A two-dimensional donor with Rashba and Dresselhaus couplings, in an in-plane Zeeman field

In effective atomic units, H = ½p² + 0.75σ_xp_y − 0.25σ_yp_x − 0.25σ_x − 1/r, with Pauli matrices σ. The Rashba and Dresselhaus constants are 0.5 and 0.25, with x along [110]. Enclose E, the lowest level with even parity under x → −x combined with σ_x, in the 2D continuum.

Bounds are rounded outwards (lower ones down, upper ones up), and each ε up to which W ≥ 0 is proved is rounded down. Gaps and percentages come from the printed numbers.

Without the attraction, H₀ has the lowest band ½p² − √((0.75p_y − 0.25)² + (0.25p_x)²). At its minimum the spin lies along the field, and the energy is E₀ = −0.75²/2 − 0.25 = −0.53125. Below, a label (m, spin) stands for its normalized projection on the mirror sector, so that m = 0 with ↑ has the spinor (|↑⟩ + |↓⟩)/√2.

Absorbing the coupling into a matrix gauge field costs at most (0.0625 + 0.5625)/2, so the diamagnetic inequality gives E ≥ −2 − 0.3125 − 0.25 = −2.5625. Giving 0.36p² to the attraction puts its lowest level in this sector, n = 1/2, at −2/0.72. Then the band of H₀ − 0.36p² starts at −0.75²/0.56 − 0.25 = −281/224. Together, E ≥ −4.033. From above, the trial function e^(−λr) with n, m, spin = 1/2, 0, ↑ has ⟨H⟩ = 0.5λ² − 2λ − 0.25, and λ = 2 gives E ≤ −2.25.

To prove E ≥ ε, show that H − ε has no negative eigenvalue. For a share t of the kinetic energy, write H − ε = [t(p² + λ²)/2 − 1/r] + W. The bracket is diagonal in the Sturmians, which are Coulomb functions with the common exponent λ and ⟨1/r⟩ = 1. Its entries are tλn − 1, with n = radial nodes + |m| + ½, so only the first few are negative. If W ≥ 0, then W ≥ WP(PWP)⁻¹PW for any projector P (Aronszajn), and with P on a few Sturmians that leaves a finite matrix. For one function φ, with w = ⟨s, Wφ⟩ on each Sturmian s, the determinant changes sign, so that one negative eigenvalue is lifted, if ⟨φ, Wφ⟩ + Σw²/(tλn − 1) < 0. Sturmians left out of a table have w = 0.

Take t = 0.65, λ = 2.2 and ε = −2.68. Then the band of H₀ − 0.325p² starts at −0.75²/0.7 − 0.25 = −59/56. That is at least ε + tλ²/2 = −1.107, so W ≥ 0. For the single Sturmian φ with n, m, spin = 1/2, 0, ↑,
  Wφ = [0.385/r + 0.26 + 0.75σ_xp_y − 0.25σ_yp_x − 0.25σ_x]φ.
The table has each operator's element between s and φ at λ = 1. By scaling, w is their sum with the weights 0.26/2.2 ≈ 0.118182, 0.75, −0.25 and −0.25/2.2 ≈ −0.113636, plus 0.385 for s = φ.
s (n, m, spin) | overlap | σ_xp_y | σ_yp_x | σ_x | w | tλn − 1 | w²/(tλn − 1)
1/2, 0, ↑ | 1/2 | 0 | 0 | 1/2 | 0.3873 | −0.285 | −0.5263
3/2, 0, ↑ | −1/2 | 0 | 0 | −1/2 | −0.002273 | 1.145 | 4.5e-6
3/2, 1, ↑ | 0 | √2/4 | √2/4 | 0 | 0.1768 | 1.145 | 0.02730
3/2, 1, ↓ | 0 | √2/4 | −√2/4 | 0 | 0.3536 | 1.145 | 0.1092
The last column and ⟨φ, Wφ⟩ = 0.3873 add up to −0.0025 < 0. That lifts the bracket's only negative entry, so E ≥ −2.68.

A mixture φ = Σ c·s does better, at t = 0.54, λ = 2.5 and ε = −2.57. Then the band of H₀ − 0.27p² starts at −0.75²/0.92 − 0.25 = −317/368. That covers ε + tλ²/2 = −0.8825. With ⟨X⟩ for ⟨s, Xφ⟩ at λ = 2.5,
  w = ⟨s, Wφ⟩ = 1.15·n·c − 0.555⟨1⟩ + 0.75⟨σ_xp_y⟩ − 0.25⟨σ_yp_x⟩ − 0.25⟨σ_x⟩.
s (n, m, spin) | c | ⟨1⟩ | ⟨σ_xp_y⟩ | ⟨σ_yp_x⟩ | ⟨σ_x⟩ | w | tλn − 1 | w²/(tλn − 1)
1/2, 0, ↑ | 15 | 3.200 | −1.061 | 0.3536 | 3.200 | 5.165 | −0.325 | −82.08
3/2, 0, ↑ | −1 | −3.600 | 0 | 0 | −3.600 | 1.173 | 1.025 | 1.342
3/2, 1, ↑ | −1 | −0.6000 | 5.303 | 5.303 | −1.200 | 1.560 | 1.025 | 2.374
3/2, 1, ↓ | −2 | −1.200 | 5.303 | −5.303 | −0.6000 | 2.669 | 1.025 | 6.950
5/2, 0, ↑ | 0 | 0.40000 | 1.0607 | −0.35355 | 0.40000 | 0.5619 | 2.375 | 0.13
5/2, 1, ↑ | 0 | 0.3464 | −0.6124 | −0.6124 | 0.6928 | −0.6717 | 2.375 | 0.19
5/2, 1, ↓ | 0 | 0.6928 | −0.6124 | 0.6124 | 0.3464 | −1.084 | 2.375 | 0.49
5/2, 2, ↑ | 0 | 0 | −1.732 | −1.732 | 0 | −0.8660 | 2.375 | 0.32
5/2, 2, ↓ | 0 | 0 | −0.8660 | 0.8660 | 0 | −0.8660 | 2.375 | 0.32
Here Σ cw = 69.40 and the last column sums to −69.96. Their total is negative, so E ≥ −2.57.

Now P takes all Sturmians with n ≤ N. The upper bound is Rayleigh–Ritz's in the same shells, with its own λ, and both are checked in interval arithmetic.
N | functions | λ | t | lower | upper | gap/binding | seconds, given λ
1/2 | 1 | 2.2 | 0.65 | −2.68 | −2.25 | 0.21 | 0.009
3/2 | 4 | 2.2 | 0.63 | −2.5585 | −2.538 | 0.010 | 0.009
5/2 | 9 | 2.2 | 0.63 | −2.55383 | −2.55287 | 4.7e-4 | 0.009
9/2 | 25 | 2.2 | 0.63 | −2.5536204 | −2.5536188 | 7.9e-7 | 0.01
The binding energy obeys 2.0223688 ≤ E₀ − E ≤ 2.0223704, and relative gaps use its lower end. The earlier lower bounds fall short of the best upper one by 0.44% (diamagnetic inequality), 73% (shared kinetic energy), 6.2% (one-function projection) and 0.81% (mixture).

Perturbation theory from −2 adds −0.25 at first order, and −0.3125 (|m| = 1) at second order. Its total, −2.56250, is below the best lower bound by 0.44% of the binding energy.

At N = 5/2 and λ = 2.2, a small t leaves more Sturmians with tλn < 1, and a large t makes W ≥ 0 fail sooner:
t | 1/(tλ) | W ≥ 0 is proved up to ε = | lower
0.06 | 7.58 | −0.695 | none found
0.2 | 2.27 | −1.086 | −2.5610
0.3 | 1.52 | −1.378 | −2.5561
0.63 | 0.722 | −2.535 | −2.55383
0.81 | 0.561 | −3.691 | −3.70

The best Ritz function's moments (uncertified), with the first trial's in brackets, are ⟨1/r⟩ ≈ 4.01 (4.00), ⟨r⟩ ≈ 0.498 (0.500), ⟨σ_xp_y⟩ ≈ −0.741 (0), ⟨σ_yp_x⟩ ≈ 0.180 (0) and ⟨σ_x⟩ ≈ 0.988 (1.00). The weights of abs(m) = 0, 1 and 2 are 0.9038, 0.0931 and 0.0030, with the rest at higher abs(m).

Other levels, bounded the same way:
sector | level | lower | upper | level − E ≥ | ≤
odd mirror parity | 1 | −2.0621 | −2.0620 | 0.4915 | 0.4917

The sector's lowest level of H + gσ_x is concave in g, and its slope is the mean ⟨σ_x⟩. So the chords between lower bounds at ±g and E ≤ −2.5536188 enclose that mean.
g | lower at g | lower at −g | mean ≥ | ≤
0.07 | −2.4844655 | −2.6228443 | 0.9879 | 0.9890
0.007 | −2.5467016 | −2.5605398 | 0.98817 | 0.98872
0.0008 | −2.5528296 | −2.5544111 | 0.9865 | 0.9904